Building the Kantorovich potential of three electrons on 6 sites of a triangular lattice

A finite lattice model has three electrons, at most one per site. Along two unit vectors at 60°, the sites are A (2,0), B (0,1), C (1,1), D (0,2), E (1,2), F (0,3):

     A
  B C
   D E
    F

The softened Coulomb pair energy 120/√(r² + 1) is rounded to w = 85, 60, 54, 42 at squared distances r² = 1, 3, 4, 7. The mean occupations are ρ = A 0.3, B 0.65, C 0.8, D 0.2, E 0.25, F 0.8. A plan is a mixture of configurations (lists of occupied sites) with these means, and V is the least mean repulsion of any plan. No quantum state with these occupations has less.

The pair energies are
   B  C  D  E  F
A 60 85 54 60 42
B    85 85 60 54
C       85 85 60
D          85 85
E             85

Given any potential u on the sites, call a configuration's repulsion minus its sum of u its net energy. If c is the lowest of the 20 net energies, averaging gives V ≥ c + Σ u_i ρ_i. Start from the Hartree potential Σ_{j≠i} w_ij ρ_j, rounded: u = A 166, B 161, C 167, D 229, E 210, F 134. The lowest is ADE, with c = 199 − 166 − 229 − 210 = −406, so V ≥ −406 + 493.55 = 87.55.

If every lowest configuration has at most k electrons in a set S, but ρ(S) > k, raising u on S by δ gains δ(ρ(S) − k), until a fuller configuration ties. Each step scans many sets for an S with a large gain. It lists the configurations that are lowest, then one that ties with them soonest and its present net energy.
1. S = CF has ρ = 1.6 but gets none from ADE. CDF has 2 there, at 230 − 167 − 229 − 134 = −300, so δ = 106/2 = 53. Now u = (166, 161, 220, 229, 210, 187), c = −406, V ≥ 172.35.
2. S = B has ρ = 0.65 but gets none from ADE, CDF. BDE has 1 there, at 230 − 161 − 229 − 210 = −370, so δ = 36. Now u = (166, 197, 220, 229, 210, 187), c = −406, V ≥ 195.75.
3. S = ACEF has ρ = 2.15 but gets at most 2 from ADE, BDE, CDF. CEF has 3 there, at 230 − 220 − 210 − 187 = −387, so δ = 19. Now u = (185, 197, 239, 229, 229, 206), c = −444, V ≥ 198.6.
4. S = ABC has ρ = 1.75 but gets 1 from ADE, CDF, CEF. ACF has 2 there, at 187 − 185 − 239 − 206 = −443, so δ = 1. Now u = (186, 198, 240, 229, 229, 206), c = −445, V ≥ 199.35.

The lowest configurations can now be mixed into ρ, and such a plan attains the bound:
probability | configuration | repulsion | sum of u
0.65 | BCF | 85 + 54 + 60 = 199 | 644
0.2 | ADE | 54 + 60 + 85 = 199 | 644
0.1 | ACF | 85 + 42 + 60 = 187 | 632
0.05 | CEF | 85 + 60 + 85 = 230 | 675
Hence V = 0.65·199 + 0.2·199 + 0.1·187 + 0.05·230 = 199.35, which is 47.5 below the mean field, Σ_{i<j} w_ij ρ_i ρ_j = 246.85. Relative to that 47.5, the gap was 235% initially, 57% after step 1, 7.6% after step 2 and 1.6% after step 3.

Since c doesn't depend on ρ, the same u is a tangent bound for every other density:
charge moved | tangent bound | exact | an optimal plan
0.1 from A to C | 199.35 + 0.1·54 = 204.75 | 204.95 | 0.65 BCF + 0.1 ACF + 0.1 ADE + 0.1 CDE + 0.05 CEF
0.15 from C to F | 199.35 − 0.15·34 = 194.25 | 196.65 | 0.5 BCF + 0.15 ADF + 0.15 CEF + 0.1 ABF + 0.05 ADE + 0.05 BEF
0.15 from F to E | 199.35 + 0.15·23 = 202.8 | 204 | 0.5 BCF + 0.2 ADE + 0.15 BCE + 0.1 ACF + 0.05 CEF
0.2 from D to F | 199.35 − 0.2·23 = 194.75 | 196.95 | 0.45 BCF + 0.25 CEF + 0.2 ABF + 0.1 ACF